Power iteration with two-sided bounds for Rydberg atoms with blockade on a hexagon

The bonds ⟨ij⟩ are 1–2, 1–6, 2–3, 3–4, 4–5, 5–6. Each atom is 0 or 1 (excited, at energy δ), and bonded atoms are never both excited. Each allowed flip has amplitude −g. Enclose the lowest eigenvalue E₀ for
  (a) g = 1; δ = 2
  (b) g = 1; δ = 1
  (c) g = 1; δ = −2
  (d) g = 2; δ = −1

Bounds are rounded outwards (lower ones down, upper ones up). Percentages come from the rounded numbers as printed.

(a) No off-diagonal element is positive, so by Perron–Frobenius some ground state is nonnegative and has every symmetry. Up to the site permutations (1 2 3 4 5 6) and (1 3)(4 6), the amplitudes (with their weights) are ψ₁ on 000000 (1), ψ₂ on 100000 (6), ψ₃ on 101000 (6), ψ₄ on 100100 (3), ψ₅ on 101010 (2). The weight w counts the configurations that share an amplitude. H is symmetric for the squared norm Σ wψ², and ⟨H⟩ = Σ wψ(Hψ)/Σ wψ². On the amplitudes, H acts as
  (Hψ)₁ = −6ψ₂
  (Hψ)₂ = −ψ₁ + 2ψ₂ − 2ψ₃ − ψ₄
  (Hψ)₃ = −2ψ₂ + 4ψ₃ − ψ₅
  (Hψ)₄ = −2ψ₂ + 4ψ₄
  (Hψ)₅ = −3ψ₃ + 6ψ₅

For any positive ψ, E₀ lies between the least and the greatest ratio Hψ/ψ (Collatz–Wielandt), taken entry by entry. A well-chosen constant minus H amplifies the ground state, at least for the first few steps. Apply 4 − H repeatedly, removing common factors. Each row gives valid bounds, rounded outwards, with the first entry that sets each, and the best are kept:
ψ | Hψ | least ratio | greatest ratio
(1, 1, 1, 1, 1) | (−6, −2, 1, 2, 3) | −6.0000 (ψ₁) | 3.0000 (ψ₅)
(10, 6, 3, 2, 1) | (−36, −6, −1, −4, −3) | −3.6000 (ψ₁) | −0.3333 (ψ₃)
(76, 30, 13, 12, 7) | (−180, −54, −15, −12, 3) | −2.3685 (ψ₁) | 0.4286 (ψ₅)
(484, 174, 67, 60, 25) | (−1044, −330, −105, −108, −51) | −2.1571 (ψ₁) | −1.5671 (ψ₃)
The last ψ has ⟨H⟩ = −914016/454896 ≤ −2.0092.

Hence −2.1571 ≤ E₀ ≤ −2.0092, a gap of 7.4% of the trial energy's depth below the best unsymmetrized configuration (at 0). Numerically (uncertified) E₀ ≈ −2.0166, so the lower bound has 95% of the slack.

(b) Now
  (Hψ)₁ = −6ψ₂
  (Hψ)₂ = −ψ₁ + ψ₂ − 2ψ₃ − ψ₄
  (Hψ)₃ = −2ψ₂ + 2ψ₃ − ψ₅
  (Hψ)₄ = −2ψ₂ + 2ψ₄
  (Hψ)₅ = −3ψ₃ + 3ψ₅

Apply 2 − H repeatedly:
ψ | Hψ | least ratio | greatest ratio
(1, 1, 1, 1, 1) | (−6, −3, −1, 0, 0) | −6.0000 (ψ₁) | 0.0000 (ψ₄)
(8, 5, 3, 2, 2) | (−30, −11, −6, −6, −3) | −3.7500 (ψ₁) | −1.5000 (ψ₅)
(46, 21, 12, 10, 7) | (−126, −59, −25, −22, −15) | −2.8096 (ψ₂) | −2.0833 (ψ₃)
(218, 101, 49, 42, 29) | (−606, −257, −133, −118, −60) | −2.8096 (ψ₄) | −2.0689 (ψ₅)
The last ψ has ⟨H⟩ = −345300/130110 ≤ −2.6539.

Hence −2.8096 ≤ E₀ ≤ −2.6539, a gap of 5.9% of the trial energy's depth below the best unsymmetrized configuration (at 0). Numerically E₀ ≈ −2.6570, so the lower bound has 98% of the slack.

(c) Now
  (Hψ)₁ = −6ψ₂
  (Hψ)₂ = −ψ₁ − 2ψ₂ − 2ψ₃ − ψ₄
  (Hψ)₃ = −2ψ₂ − 4ψ₃ − ψ₅
  (Hψ)₄ = −2ψ₂ − 4ψ₄
  (Hψ)₅ = −3ψ₃ − 6ψ₅

Apply −3 − H repeatedly:
ψ | Hψ | least ratio | greatest ratio
(1, 1, 1, 1, 1) | (−6, −6, −7, −6, −9) | −9.0000 (ψ₅) | −6.0000 (ψ₁)
(3, 3, 4, 3, 6) | (−18, −20, −28, −18, −48) | −8.0000 (ψ₅) | −6.0000 (ψ₁)
(9, 11, 16, 9, 30) | (−66, −72, −116, −58, −228) | −7.6000 (ψ₅) | −6.4444 (ψ₄)
(39, 39, 68, 31, 138) | (−234, −284, −488, −202, −1032) | −7.4783 (ψ₅) | −6.0000 (ψ₁)
(117, 167, 284, 109, 618) | (−1002, −1128, −2088, −770, −4560) | −8.5642 (ψ₁) | −6.7544 (ψ₂)
The last ψ has ⟨H⟩ = −10693392/1464450 ≤ −7.3019.

Hence −7.4783 ≤ E₀ ≤ −7.3019, a gap of 14% of the trial energy's depth below the best unsymmetrized configuration (at −6). Numerically E₀ ≈ −7.3131, so the lower bound has 94% of the slack.

(d) Now
  (Hψ)₁ = −12ψ₂
  (Hψ)₂ = −2ψ₁ − ψ₂ − 4ψ₃ − 2ψ₄
  (Hψ)₃ = −4ψ₂ − 2ψ₃ − 2ψ₅
  (Hψ)₄ = −4ψ₂ − 2ψ₄
  (Hψ)₅ = −6ψ₃ − 3ψ₅

Apply 1 − H repeatedly:
ψ | Hψ | least ratio | greatest ratio
(1, 1, 1, 1, 1) | (−12, −9, −8, −6, −9) | −12.0000 (ψ₁) | −6.0000 (ψ₄)
(13, 10, 9, 7, 10) | (−120, −86, −78, −54, −84) | −9.2308 (ψ₁) | −7.7142 (ψ₄)
(133, 96, 87, 61, 94) | (−1152, −832, −746, −506, −804) | −8.6667 (ψ₂) | −8.2950 (ψ₄)
The last ψ has ⟨H⟩ = (−153216 − 479232 − 389412 − 92598 − 151152)/(17689 + 55296 + 45414 + 11163 + 17672) ≤ −8.5959.

Hence −8.6667 ≤ E₀ ≤ −8.5959, a gap of 1.3% of the trial energy's depth below the best unsymmetrized configuration (at −3). Numerically E₀ ≈ −8.5972, so the lower bound has 98% of the slack.